Bottom of the lowest band, from local energies, in a monoclinic lattice with space group P2₁

A particle in the infinite continuum has H = −∇² + V, where

V = −1.5 C₁ + 2 C₂ + 2 C₃ − 2 C₄
C₁ = cos x
C₂ = sin x sin y
C₃ = sin x cos y
C₄ = sin y sin z

The coordinates are the phases bᵢ·r of the cell's reciprocal basis, so ∇² = ∂x² + 0.5∂x∂z + 0.75∂y² + 2∂z², with energies in units of ħ²b₁²/2m. Reciprocal vectors G = (h, j, l) have integer entries, and |G|² = h² + 0.5hl + 0.75j² + 2l². Bound the least energy E₀, which is measured from V's mean.

Bounds are rounded outwards (lower ones down, upper ones up). Percentages come from the printed numbers.

Term by term V ≥ −(1.5×1 + 2×1 + 2×1 + 2×1) = −7.5, and subdividing the cell proves V ≥ v = −4.87. To improve on E₀ ≥ −4.87, write H = (∇ + ∇S)†·(∇ + ∇S) + ε, with S real and periodic. Here ε = V + ∇²S − |∇S|² is the local energy of exp(−S). The first term is nonnegative and annihilates exp(−S), so min ε ≤ E₀ ≤ max ε (Barta).

Build S from C₁, C₂, C₃ and C₄. Each symmetrized wave C below has −∇²C = tC, so its coefficient in ∇Cᵢ·∇Cⱼ is that in CᵢCⱼ times (tᵢ + tⱼ − t)/2.

wave | t | size at most
C₁ | 1 | 1
C₂ | 1.75 | 1
C₃ | 1.75 | 1
C₄ | 2.75 | 1
C₅ = cos(x − z) | 2.5 | 1
C₆ = cos 2y | 3 | 1
C₇ = sin 2y | 3 | 1
C₈ = sin(x − z) sin y | 3.25 | 1
C₉ = cos(x + z) | 3.5 | 1
C₁₀ = cos 2x | 4 | 1
C₁₁ = sin(x + z) sin y | 4.25 | 1
C₁₂ = sin 2x sin y | 4.75 | 1
C₁₃ = sin 2x cos y | 4.75 | 1
C₁₄ = cos(x − z) cos 2y | 5.5 | 1
C₁₅ = cos(x − z) sin 2y | 5.5 | 1
C₁₆ = cos(x + z) cos 2y | 6.5 | 1
C₁₇ = cos(x + z) sin 2y | 6.5 | 1
C₁₈ = cos 2x cos 2y | 7 | 1
C₁₉ = cos 2x sin 2y | 7 | 1
C₂₀ = cos 2z | 8 | 1
C₂₁ = cos 2y cos 2z | 11 | 1

C₁² = 1/2 + (1/2) C₁₀, so |∇C₁|² = 1/2 − (1/2) C₁₀
C₁C₂ = (1/2) C₁₂, so ∇C₁·∇C₂ = −(1/2) C₁₂
C₁C₃ = (1/2) C₁₃, so ∇C₁·∇C₃ = −(1/2) C₁₃
C₁C₄ = −(1/2) C₈ + (1/2) C₁₁, so ∇C₁·∇C₄ = −(1/8) C₈ − (1/8) C₁₁
C₂² = 1/4 − (1/4) C₆ − (1/4) C₁₀ + (1/4) C₁₈, so |∇C₂|² = 7/16 − (1/16) C₆ + (1/16) C₁₀ − (7/16) C₁₈
C₂C₃ = (1/4) C₇ − (1/4) C₁₉, so ∇C₂·∇C₃ = (1/16) C₇ + (7/16) C₁₉
C₂C₄ = (1/4) C₅ − (1/4) C₉ − (1/4) C₁₄ + (1/4) C₁₆, so ∇C₂·∇C₄ = (1/4) C₅ − (1/8) C₉ + (1/8) C₁₄ − (1/4) C₁₆
C₃² = 1/4 + (1/4) C₆ − (1/4) C₁₀ − (1/4) C₁₈, so |∇C₃|² = 7/16 + (1/16) C₆ + (1/16) C₁₀ + (7/16) C₁₈
C₃C₄ = (1/4) C₁₅ − (1/4) C₁₇, so ∇C₃·∇C₄ = −(1/8) C₁₅ + (1/4) C₁₇
C₄² = 1/4 − (1/4) C₆ − (1/4) C₂₀ + (1/4) C₂₁, so |∇C₄|² = 11/16 − (5/16) C₆ + (5/16) C₂₀ − (11/16) C₂₁

For S = s₁C₁ + s₂C₂ + s₃C₃ + s₄C₄, ε has mean −0.5 s₁² − 0.4375 s₂² − 0.4375 s₃² − 0.6875 s₄², and its terms include C₁ times −1.5 − s₁, C₂ times 2 − 1.75 s₂, C₃ times 2 − 1.75 s₃ and C₄ times −2 − 2.75 s₄.

The coefficients −1.5, 8/7, 8/7 and −8/11 would make ∇²S cancel V. Tuned for a term-by-term estimate, S = 0.71 C₂ + 0.71 C₃ − 0.29 C₄ gives
ε = −0.49890625 − 1.5 C₁ + 0.7575 C₂ + 0.7575 C₃ − 1.2025 C₄ + 0.10295 C₅ + 0.02628125 C₆ − 0.0630125 C₇ − 0.051475 C₉ − 0.0630125 C₁₀ + 0.051475 C₁₄ − 0.051475 C₁₅ − 0.10295 C₁₆ + 0.10295 C₁₇ − 0.4410875 C₁₉ − 0.02628125 C₂₀ + 0.05781875 C₂₁.
The waves add up to at most 5.359 in size, so E₀ ≥ −5.86, which is no better than v.

Tuned for the true minimum, S = −0.57 C₁ + 0.61 C₂ + 0.57 C₃ − 0.49 C₄ gives
ε = −0.63245625 − 0.93 C₁ + 0.9325 C₂ + 1.0025 C₃ − 0.6525 C₄ + 0.14945 C₅ + 0.07798125 C₆ − 0.0434625 C₇ + 0.069825 C₈ − 0.074725 C₉ + 0.1188875 C₁₀ + 0.069825 C₁₁ − 0.3477 C₁₂ − 0.3249 C₁₃ + 0.074725 C₁₄ − 0.069825 C₁₅ − 0.14945 C₁₆ + 0.13965 C₁₇ + 0.02065 C₁₈ − 0.3042375 C₁₉ − 0.07503125 C₂₀ + 0.16506875 C₂₁.
At (π/2, π, 3π/2), ε ≈ −2.23, and subdivision proves −2.35 ≤ ε ≤ 2.2 everywhere.

Since min ε is concave in S, it can be maximized numerically, and then proved by subdivision. The listed waves join S in order of their terms' sizes in the last ε above. The shortfall is measured from the upper end of −1.713 ≤ E₀ ≤ −1.712, which Ritz's method and a Schur complement give in 467 fully symmetric functions (the ground state is positive, so it has that symmetry).

waves in S | rounded coefficients of C₁, C₂, C₃, C₄ | E₀ ≥ | relative shortfall | time
C₁, C₂, C₃ and C₄ | −0.56, 0.60, 0.57, −0.49 | −2.340 | 37% | 91 ms
+ C₁₂, C₁₃ | −0.65, 0.67, 0.63, −0.49 | −2.306 | 35% | 0.1 s
+ C₅, C₁₉, C₂₁ | −0.68, 0.76, 0.71, −0.58 | −2.097 | 22% | 0.3 s
+ C₆, C₁₀, C₁₆, C₁₇, C₂₀ | −0.72, 0.75, 0.76, −0.64 | −1.995 | 17% | 0.8 s
+ C₇, C₈, C₉, C₁₁, C₁₄, C₁₅, C₁₈ | −0.73, 0.81, 0.71, −0.60 | −1.916 | 12% | 1.2 s
+ 21 more from the previous row's ε | −0.81, 0.85, 0.77, −0.62 | −1.854 | 8.3% | 1.3 s

Add one wave to C₁, C₂, C₃ and C₄ and optimize again, for six of the 17 others. C₅ with a rounded coefficient of 0.041 gives E₀ ≥ −2.281 (removing 9.4% of the shortfall), C₁₂ with −0.021 gives −2.318 (3.5%), C₁₆ with −0.039 gives −2.284 (8.9%), C₁₉ with −0.022 gives −2.314 (4.1%) and C₂₁ with 0.022 gives −2.253 (14%). C₁₃ removes little or nothing.

Second-order perturbation theory gives −1.5²×(1/2)/1 − 2²×(1/4)/1.75 − 2²×(1/4)/1.75 − 2²×(1/4)/2.75 ≈ −2.631, which is provably too low, by about 54% of |E₀|.